Moment bounds for a tetrahedron of two-orbital ions with 12 electrons

The cluster has eight orbitals and 12 electrons, with model parameters in eV:
- ions A, B, C and D: orbitals a and b at ε = 0, with a raised by 0.3; U = 2, J = 0.3
Each atom has Σ εᵢnᵢ + U Σ nᵢ↑nᵢ↓, plus Kanamori's (U − 5J/2)nᵢnⱼ − 2J Sᵢ·Sⱼ + J(c†ᵢ↑c†ᵢ↓cⱼ↓cⱼ↑ + h.c.) for each pair of its orbitals. The hopping −t Σσ (c†ᵢσ cⱼσ + h.c.) has t = 0.8 for A(a)–B(a), B(a)–C(a), C(a)–D(a), A(a)–D(a), A(a)–C(a) and B(a)–D(a); t = 0.4 for A(b)–B(b), B(b)–C(b), C(b)–D(b), A(b)–D(b), A(b)–C(b) and B(b)–D(b).

E(S) is this finite model's lowest energy with total spin S, measured from 19.2 eV, the rounded minimum without hopping. Do high-degree operators on single atoms or bilinears between atoms give the better lower bound?

Bounds are rounded outwards (lower ones down, upper ones up, after a tiny safety margin that can shift even round values). Gaps and percentages come from the printed numbers, and those marked ≤ are rounded up.

Writing n(s) for n electrons with spin s, the interacting atoms have these lowest energies at and near their fillings:
- A, B, C and D: 2(0) at 1.876; 2(1) at 1.4; 3(1/2) at 4.8; 4(0) at 9.6

Without hopping, a lowest state has 3(1/2) on A, 3(1/2) on B, 3(1/2) on C and 3(1/2) on D, at 4.8 + 4.8 + 4.8 + 4.8. With it, numerical eigenvectors give E(0) ≤ −2.1038, E(1) ≤ −1.9575 and E(2) ≤ −1.7474. For certified lower bounds we minimize ⟨H⟩ over symmetric moments that make ⟨X†Y⟩ positive semidefinite for X and Y in one list for the whole cluster, in a state annihilated by Σnᵢ − 12, by the total Sᶻ − S and S⁺, and by operators that lead to an impossible sector. The list always has 1, c, c† and the bilinears within each atom.

One route adds the bilinears between atoms, which gives the D, Q and G conditions. The other makes each interacting atom's density matrix positive, and adds the spin-½ parts of its cubic operators c†cc and quintic ones c†c†ccc, with adjoints, in which just one orbital, a hopping one, appears an odd number of times. For example, with A's orbitals numbered in order, the commutator of c₁↑ with that atom's energy is 0.3c₁↑ + 2n₁↓c₁↑ + 1.1n₂↑c₁↑ + 1.4n₂↓c₁↑ − 0.3S⁻₂c₁↓ + 0.3c†₁↓c₂↓c₂↑. Spin dressing adds Sᶻc↑ + S⁻c↓, with an ion's spin and another atom's hopping electron.

constraints | moments for each S | seconds | E(0) ≥ | E(1) ≥ | E(2) ≥ | gap/|E(0)|
atomic density matrices | 27, 51, 51 | 0.2 | −3.201 | −3.201 | −2.501 | 52%
those + cubic | 55, 107, 107 | 0.6 | −2.665 | −2.279 | −1.7784 | 27%
those + cubic + quintic | 115, 227, 227 | 0.9 | −2.665 | −2.279 | −1.7784 | 27%
DQG | 55, 116, 116 | 0.5 | −2.1684 | −1.9856 | −1.7823 | 3.1%
DQG + atomic density matrices | 58, 121, 121 | 1.4 | −2.1684 | −1.9856 | −1.7823 | 3.1%
both routes | 138, 281, 281 | 2.1 | −2.1684 | −1.9856 | −1.7505 | 3.1%
both + spin dressing | 172, 355, 355 | 3.8 | −2.1240 | −1.9779 | −1.7505 | 0.96%

For the singlet, which hopping takes down to −2.10 eV, the atomic route leaves 8.7 times the gap that DQG does. The trial states put the triplet 146.3 meV above the singlet, and the table proves at least 125.9 meV. These are some uncertified optimal moments for S = 0, each rounded on its own, where a hop is Σσ (c†c + h.c.).

mean of | first row | with cubic | DQG | last row | trial state, symmetrized
electrons in A(a) | 1.000 | 1.002 | 1.036 | 1.009 | 1.002
electrons in A(b) | 2.000 | 1.998 | 1.964 | 1.991 | 1.998
spin squared on A | 0.750 | 0.655 | 0.617 | 0.596 | 0.597
hop A(a)–B(a) | 0.667 | 0.657 | 0.590 | 0.605 | 0.604
hop A(b)–B(b) | 0.000 | 0.001 | 0.024 | 0.006 | 0.001
spin product of A and B | −0.250 | −0.218 | −0.206 | −0.199 | −0.199

Scaling every hopping changes the comparison as follows, leaving out rows with a trial energy above −0.005 eV.

S | factor | E(S) ≤ | with cubic | gap | DQG | gap
0 | 0.25 | −0.2233 | −0.392 | 76% | −0.2273 | 1.8%
0 | 0.5 | −0.7458 | −1.108 | 49% | −0.7783 | 4.4%
0 | 2 | −5.1332 | −5.842 | 14% | −5.1625 | 0.57%
0 | 4 | −11.4273 | −12.229 | 7.0% | −11.4351 | 0.068%
1 | 0.25 | −0.16218 | −0.272 | 68% | −0.16288 | 0.43%
1 | 0.5 | −0.6158 | −0.862 | 40% | −0.6386 | 3.7%
1 | 2 | −5.0262 | −5.259 | 4.6% | −5.0277 | 0.030%
1 | 4 | −11.36299 | −11.4538 | 0.80% | −11.36313 | ≤0.01%
2 | 0.5 | −0.4346 | −0.4653 | 7.1% | −0.4670 | 7.5%
2 | 2 | −4.5088 | −4.5336 | 0.55% | −4.5313 | 0.50%
2 | 4 | −10.0913 | −10.1080 | 0.17% | −10.1037 | 0.12%